He⁺ in a harmonic well, m = 1: a short moment bootstrap, with its complete proof

An electron moves at distance r from a charge 2 fixed at the origin, and at distance ρ from the z axis. A harmonic trap centred on the origin has frequency 0.3 along z and 0 across. E is the lowest level with angular momentum 1 about the z axis. In atomic units
  H = −∇²/2 + V, with V = 9z²/200 − 2/r.
A large variational calculation gives a computed E, which guides the searches but is not used in the proofs. The task is to bound E from both sides without a basis set, by a proof that can be checked by hand.

The configurations are 0 ≤ ρ ≤ r, and V = −2/r + 9r²/200 − 9ρ²/200. The lowest state is unique and has no nodes beyond those that its symmetry forces, so it is χ times a function of r and ρ, where χ = x + iy. As ∇²χ = 0, ∇²(χf) = χΔf, where Δf = ∇²f + 2∇χ·∇f/χ. Then
  |∇r|² = 1, |∇ρ|² = 1, ∇r·∇ρ = ρ/r, Δr = 4/r, Δρ = 3/ρ.

Let ψ be the lowest state, ⟨X⟩ the mean of X with weight |ψ|², and g = ∇ ln(ψ/χ). For any function f, ⟨f(H − E)⟩ = 0, which after integrating by parts reads
  ⟨f|g|²/2 + f(V − E) − Δf/4⟩ = 0.
For any vector field Y, integrating by parts gives
  ⟨Y·g + div Y/2⟩ = 0,
where div includes the weight |χ|², so that div(h∇v) = ∇h·∇v + hΔv. Here Y and ∇f must stay bounded near the charges, have no jumps, and grow at most like a power, so that no boundary term is left. The bootstrap keeps a few of these identities, forgets that they come from a wave function, and allows any probability distribution of the configuration and of g that satisfies them. The bound is the lowest energy of any allowed distribution. An identity that this distribution already satisfies can't improve it alone. One that it violates may not either, if other distributions tie with it. To prove a bound, add the identities with multipliers, so that f and Y become sums, and κ multiplies the virial theorem, ⟨|g|²/2 − V′/2⟩ = 0, where V′ is the derivative of V with respect to a dilation, which multiplies each term by its degree in length. Completing the square in g gives
  ⟨f(V − E) − κV′/2 − Δf/4 + div Y/2 − |Y|²/(2(f + κ))⟩ ≤ 0, provided that f ≥ 0 and f + κ ≥ 0.
So if the function in these brackets is nowhere negative with E₀ in place of E, then (E − E₀)⟨f⟩ ≥ 0, and E ≥ E₀. “Proved” means that this was verified rigorously for all configurations by Bernstein subdivision. Proved bounds are rounded outwards, the window comes from the printed bounds, and its percentage is rounded up. Limits are for ε → 0⁺, and a vanishing probability can still add to a mean that is large there. The distributions are rounded, so they meet even the kept identities only to within about 3% of their terms.

Each round scans a list of 11 simple identities for single additions, taking each f with its matching Y. It also looks for groups, by adding all the identities up to some degree and, if they gain, dropping the least useful in turn. It sets aside additions that gain too little, are numerically doubtful, or would bring more than 6 new identities or 10 in all. Of the rest it keeps the one with the largest estimate of ln(old gap/new gap)/(n + 1), even if another has a better bound. Here n is the number of identities added, and the gap is to the computed E. Any other additions shown are picked afterwards, and only if their bounds are worse and don't nearly tie.

Start with (1) and (2):
  (1) f = 1: ⟨|g|²⟩/2 − 2⟨1/r⟩ + 9⟨r²⟩/200 − 9⟨ρ²⟩/200 − E = 0.
  (2) Y = ∇r: ⟨∇r·g⟩ + 2⟨1/r⟩ = 0.
With f = 1 and Y = ∇r, E ≥ −0.5 is proved.

Round 1. Some of the candidate identities:
  (3) f = ρ²: ⟨ρ²|g|²⟩/2 − 2 − 2⟨ρ²/r⟩ + 9⟨r²ρ²⟩/200 − 9⟨ρ⁴⟩/200 − E⟨ρ²⟩ = 0.
  (4) Y = ρ²∇r: ⟨ρ²∇r·g⟩ + 3⟨ρ²/r⟩ = 0.
  (5) f = r: ⟨r|g|²⟩/2 − ⟨1/r⟩ − 2 + 9⟨r³⟩/200 − 9⟨rρ²⟩/200 − E⟨r⟩ = 0.
  (6) Y = r∇r: ⟨r∇r·g⟩ + 5/2 = 0.
  (7) Y = ρ∇ρ: ⟨ρ∇ρ·g⟩ + 2 = 0.
  (8) The virial theorem, from ⟨[H, G]⟩ = 0 for the generator G of dilations: ⟨|g|²⟩/2 − ⟨1/r⟩ − 9⟨r²⟩/200 + 9⟨ρ²⟩/200 = 0.
Adding identities to those kept so far would give (computed):
  (3) and (4): no gain (meaning under about 1% of what is left to gain)
  (5), (6) and (7): E ≥ −0.474
  (8): no gain
Keep (5), (6) and (7). Leaving one of them out would give, for example (computed):
  (5) and (6) alone: no gain
  (5) and (7) alone: no gain
With none left out, the optimum is near f = 1 + 0.00243r and Y = (1.03 + 0.062r)∇r − 0.0644ρ∇ρ.
The search goes on, and adds identities in three more rounds. A short proof is then sought for each round in turn, from the last back, and this is the latest round that gives one. The best bound proved along the way, by Bernstein subdivision, is E ≥ −0.448259, with f = 1 + 0.0812r + 0.0045r², Y = (1.08269 + 0.1223r + 0.0482r²)∇r + (−0.02005ρ − 0.044rρ)∇ρ and κ = 0.084.

No short proof is found for E₀ = −0.477, so settle for E₀ = −0.48. Try larger and larger scales for the multipliers, rounding them to whole numbers one at a time and optimizing the rest again. The shortest proof found has f = 100 + r and Y = (105 + 7r)∇r − 7ρ∇ρ. Then
  Δf = 4/r
  div Y = 420/r + 7
  |Y|² = (105 + 7r)² − 14ρ²(105 + 7r)/r + 49ρ²
  U = f(V − E₀) − Δf/4 + div Y/2 = 9/r + 49.5 + 0.48r + 4.5r² − 4.5ρ² + 0.045r³ − 0.045rρ²
No term of f is negative, so it remains to show that 2fU ≥ |Y|². Multiply by D = 100r, which is positive:
  2DU = 1800 + 9900r + 96r² + 900r³ − 900rρ² + 9r⁴ − 9r²ρ²
  D|Y|² = 1102500r + 147000r² − 147000ρ² + 4900r³ − 4900rρ²
  N = D(2fU − |Y|²) = 180000 − 110700r − 127500r² + 147000ρ² + 85196r³ − 85100rρ² + 1800r⁴ − 1800r²ρ² + 9r⁵ − 9r³ρ²
Put ρ = rv, with r ≥ 0 and 0 ≤ v ≤ 1. Then
  N = 180000 − 110700r − 127500r² + 85196r³ + 1800r⁴ + 147000r²v² + 9r⁵ − 85100r³v² − 1800r⁴v² − 9r⁵v²
    = 100(1 − v²)(109 + 94r)(4 − 3r)² + 18450v²(3 − r)² + r(1 − v²)(500 + 500r² + 1800r³ + 9r⁴) + 5600 + 8350v² + 96r³ + 1050r²v²
In the final forms, every term is a product of squares and of factors that are nonnegative in the allowed ranges, so N ≥ 0 everywhere, and E ≥ −0.48.

For an upper bound, try ψ = χP exp(−S), with S = αr and P a polynomial. With the parameters optimized (computed), a constant polynomial gives −0.4392.
For one more term in it, eight candidates are tried. The best, and a few of those that do clearly worse, would give:
  r²: −0.4409
  r: −0.4408
  r² − ρ²: −0.4472
Keep r² − ρ².

Take S = 19r/18 and P = 23 − (r² − ρ²). By the variational principle E ≤ ⟨WP² + |∇P|²/2⟩/⟨P²⟩, where ⟨X⟩ is now the mean of X with weight |χ|² exp(−2S). Here
  W = V + ΔS/2 − |∇S|²/2 = 1/(9r) − 361/648 + 9r²/200 − 9ρ²/200
  P² = 529 − 46r² + 46ρ² + r⁴ − 2r²ρ² + ρ⁴
  |∇P|²/2 = 2r² − 2ρ²
Averaged over directions with weight |χ|², ρ² → 4r²/5, ρ⁴ → 24r⁴/35 and ρ⁶ → 64r⁶/105. The radial integral has the weight r⁴, with r from 0 to ∞. Every integrand is then a polynomial times an exponential, and ∫rⁿ exp(−kr) = n!/kⁿ⁺¹.
With the exact means, ⟨P²⟩ ≈ 474.32 and ⟨WP² + |∇P|²/2⟩ ≈ −212.04, which proves E ≤ −0.4470.

Together, −0.48 ≤ E ≤ −0.4470, a window of 0.033. The continuum for this symmetry starts at 0.15, so the state is bound, and the window is at most 5.6% of its binding energy.